Quantum Max Cut on a graph with 7 vertices and 11 edges

On 7 qubits, hᵢⱼ = (1 − SWAPᵢⱼ)/2 projects on a singlet. Bound the top eigenvalue λ of Σ hᵢⱼ over the 11 edges 1–2, 2–3, 2–4, 3–4, 3–5, 3–6, 4–5, 4–7, 5–6, 5–7, 6–7.

Bounds are rounded outwards (lower ones down, upper ones up). Percentages come from the printed bounds, and the share of λ that the matching achieves is rounded down.

Any state's score bounds λ from below. A maximum cut, {1,3,5,7} | {2,4,6}, misses 2–4, 3–5, 5–7, and scores 8/2 as a product state. Singlets on the matching 2–4, 3–6, 5–7 leave 1/4 on the other edges, and score 3 + 8/4 = 5.

From above, a star of d edges has Σh ≤ (d+1)/2, so the positive parts of 2⟨h⟩ − 1 form a fractional matching. Its dual, yᵢ + yⱼ ≥ 1 with y = 1 on {2} and 1/2 on {3…7} (0 elsewhere), gives λ ≤ (11 + 3.5)/2 = 7.25.

Squares of Hermitian operators are nonnegative, and expand by h² = h and {hᵢⱼ, hᵢₖ} = (hᵢⱼ + hᵢₖ − hⱼₖ)/2. Images are under (3 4)(6 7).
  (8 − 6h₁₂ − 3(h₂₃ + h₂₄))² = 64 − 42h₁₂ − 25.5(h₂₃ + h₂₄) − 9(h₁₃ + h₁₄) − 4.5h₃₄, weight 7
  (4 − h₂₃ − 2(h₃₄ + h₃₅ + h₃₆))² = 16 − 4h₂₃ − 7(h₃₄ + h₃₅ + h₃₆) − (h₂₄ + h₂₅ + h₂₆) − 2(h₄₅ + h₄₆ + h₅₆), weight 5, 2 images
  (10 − 6(h₃₆ + h₆₇) − 5h₅₆)² = 100 − 51(h₃₆ + h₆₇) − 45h₅₆ − 15(h₃₅ + h₅₇) − 18h₃₇, weight 3, 2 images
  (3 − 2(h₂₃ + h₂₄ + h₃₄))² = 9 − 6(h₂₃ + h₂₄ + h₃₄), weight 17
  (3 − 2(h₃₄ + h₃₅ + h₄₅))² = 9 − 6(h₃₄ + h₃₅ + h₄₅), weight 17
  (3 − 2(h₃₅ + h₃₆ + h₅₆))² = 9 − 6(h₃₅ + h₃₆ + h₅₆), weight 19, 2 images
The weighted sum is ≥ 0, with constant 7×64 + 2×5×16 + 2×3×100 + 17×9 + 17×9 + 2×19×9 = 1856. Dropping non-edges, each coefficient of −h should reach 305:
  1–2: 7×42 = 294, short by 11
  2–3, 2–4: 7×25.5 + 5×4 + 5×1 + 17×6 = 305.5
  3–4: 7×4.5 + 2×5×7 + 2×17×6 = 305.5
  3–5, 4–5: 5×7 + 5×2 + 3×15 + 17×6 + 19×6 = 306
  3–6, 4–7: 5×7 + 3×51 + 19×6 = 302, short by 3 each
  5–6, 5–7: 5×2 + 3×45 + 3×15 + 19×6 = 304, short by 1 each
  6–7: 2×3×51 = 306
Since h ≤ 1, λ ≤ (1856 + 19)/305 < 6.1476.

Diagonalization certifies 5.73278 ≤ λ ≤ 5.73279. Measured from the lower end, the stars are 26% off and these squares 7.2%. At level k of a hierarchy, a semidefinite program finds the best sum of squares of degree-k polynomials in Paulis or swaps:
  Pauli level 1 (13 moments): λ ≤ 7.5043, 31% off
  swap level 1 (70 moments): λ ≤ 5.8380, 1.8% off
  Pauli level 2 (70 moments, 0.1 s): λ ≤ 5.7885, 0.97% off
  swap level 2 (127 moments, 2 s): λ ≤ 5.73279, <0.001% off

Uncertified ⟨h⟩ at swap level 1 (in brackets, the top eigenstate), for one edge of each symmetry class: 0.81 (0.79) on 1–2, 0.50 (0.52) on 2–3, 0.37 (0.27) on 3–4, 0.53 (0.61) on 3–5, 0.59 (0.46) on 3–6, 0.33 (0.38) on 5–6, 0.74 (0.73) on 6–7. The relaxation puts 7.670 on the 21 pairs within {1…7}, where a total spin ≥ 1/2 allows (7 − 1)(7 + 3)/8 = 7.5. That constraint alone gives 5.7852, closing 50% of the gap. Summed before rounding, the relaxation puts 4.017 on 3–4, 3–5, 3–6, 4–5, 4–7, 5–6, 5–7, 6–7, whose top eigenvalue is ≈ 4.000. That constraint alone gives 5.8371, closing 1% of the gap.

Total spin 7/2 scores 0. For each lower total spin S, the top eigenvalue, and its bound from swap level 1 with ⟨hS²⟩ = S(S+1)⟨h⟩ imposed:
  S = 5/2, irrep [6,1], dimension 7 − 1 = 6: x/2 ≈ 2.809, where x² − 9x + 19 = 0; bound 2.810
  S = 3/2, irrep [5,2], dimension 21 − 7 = 14: 4.612; bound 4.679
  S = 1/2, irrep [4,3], dimension 35 − 21 = 14: 5.733; bound 5.778
Only S = 1/2 has a bound reaching λ.

By the printed squares alone, the matching achieves 5/6.1476 ≥ 81.3% of λ.